Quantum free energy of a crystal with the corner-linked octahedra structure at T = 1/4

An infinite crystal has lattice vectors (2, 0, 0), (0, 2, 0) and (0, 0, 2), with A of mass 2 at (0, 0, 0) and B of mass 1 at (1, 0, 0), (0, 1, 0), (0, 0, 1). Each pair along a unit vector n has energy ½κ(n·(u − u′))² in its displacements, with κ = 3 at distance 1 and κ = 2 at distance √2. With ħ and Boltzmann's constant 1, bound W, the excess of the quantum over the classical free energy per mode.

Bounds are rounded outwards (lower ones down, upper ones up), and the gaps between them come from the printed numbers.

W is the mean of g = T ln(sinh y/y), y = 2√x, over the eigenvalues x = ω² of D, the matrix of force constants with each row divided by the mass of its site. As a sum of T ln(1 + x/ν²) over Matsubara frequencies ν, g(x) has derivatives of alternating sign. Since (a − b)² ≤ 2a² + 2b² for each spring, x is at most twice the highest ω² of one atom with the rest clamped, so x ≤ 28.

Site A has six springs of 3 to mass 1, so its own block of D has eigenvalues 3, 3, 3 and it adds to tr D² 3×3² + 6×9/2 = 54.
Each of the three sites B has two springs of 3 to mass 2 and eight springs of 2 to mass 1, so its own block of D has eigenvalues 4, 4, 14 and it adds to tr D² 2×4² + 14² + 2×9/2 + 8×4 = 269.

For k = 0, 1, …, the moments mₖ = ⟨xᵏ⟩ begin 1, 25/4, 287/4, 2119/2, 17252, 2352455/8, 41214051/8, 736539287/8. The means of (28 − x)xᵏ begin 87/4, 413/4, 1899/2, 12414, 1511993/8, 24654689/8.

A Gauss, Radau or Lobatto rule replaces the spectrum by a few weighted nodes with the same moments up to order K, fixing none, one or both ends of x's range as nodes. The others are the roots of a polynomial that is orthogonal under the weight which vanishes at those ends. The rule integrates a Hermite interpolant of g, whose remainder has one sign, so rules with a node at 0 give lower bounds and the others upper bounds.
K = 1: Lobatto gives (87/112) g(0) + (25/112) g(28), so W ≥ 0.420.
   Gauss gives g(25/4), so W ≤ 0.675.
K = 2: Radau gives (523/1148) g(0) + (625/1148) g(287/25), so W ≥ 0.567.
   Radau gives 0.9354 g(413/87) + (523/8092) g(28) ≈ 0.513 + 0.122, so W ≤ 0.635.
K = 3: Lobatto gives 0.3758 g(0) + 0.5971 g(3798/413) + 0.02711 g(28) ≈ 0 + 0.5328 + 0.0510, so W ≥ 0.583.
   Gauss, from the roots of 523x² − 9777x + 23581, gives 0.73815 g(2.8448) + 0.26185 g(15.849) ≈ 0.27000 + 0.34003, so W ≤ 0.611.
K = 4: Radau, from the roots of 23581x² − 508894x + 1844652, gives 0.1930 g(0) + 0.6023 g(4.609) + 0.2047 g(16.97) ≈ 0 + 0.3227 + 0.2782, so W ≥ 0.6009.
   Radau, from the roots of 159857x² − 2751498x + 6083124, gives 0.70362 g(2.6051) + 0.28983 g(14.607) + 0.0065479 g(28) ≈ 0.2395 + 0.3563 + 0.0123, so W ≤ 0.6081.
K = 5: Lobatto, from the roots of x² − 20.32394x + 66.66909, gives 0.1613 g(0) + 0.60942 g(4.1125) + 0.227005 g(16.2115) + 0.002275 g(28) ≈ 0 + 0.29896 + 0.29928 + 0.00428, so W ≥ 0.6025.
   Gauss, from the roots of 2848010x³ − 80824089x² + 584745471x − 872997403, gives 0.5736 g(2.014) + 0.2698 g(8.540) + 0.15655 g(17.826) ≈ 0.1575 + 0.2284 + 0.2199, so W ≤ 0.6058.

Gaps are relative to the last row's midpoint, W ≈ 0.605, and some odd K are skipped.
K | W ≥ | W ≤ | gap/W
6 | 0.6040 | 0.6054 | 0.23%
7 | 0.60428 | 0.60492 | 0.11%
8 | 0.60458 | 0.60485 | 0.045%
10 | 0.604689 | 0.604747 | 0.0096%
12 | 0.604712 | 0.604725 | 0.0021%
These rules and 12 exact moments took 1 s. The Wigner–Kirkwood series begins 25/24 − 287/180 + 16952/2835 − 138016/4725 ≈ −23.78, with growing terms. Over a range of T, K = 8 gives:
T | W ≥ | W ≤
1 | 0.240009 | 0.240010
1/2 | 0.409602 | 0.409606
1/4 | 0.60458 | 0.60485
1/8 | 0.7771 | 0.7796
1/16 | 0.9036 | 0.9098

Doubling the mass of every B changes the moments to 1, 7/2, 83/4, 631/4, 21347/16, …, and K = 12 then gives 0.397720 ≤ W′ ≤ 0.397722. The reduced isotopic partition-function ratio r per B has ln r = 4(W − W′)/T, so 3.31184 ≤ ln r ≤ 3.31208, where Bigeleisen and Mayer's first-order formula gives 7.33.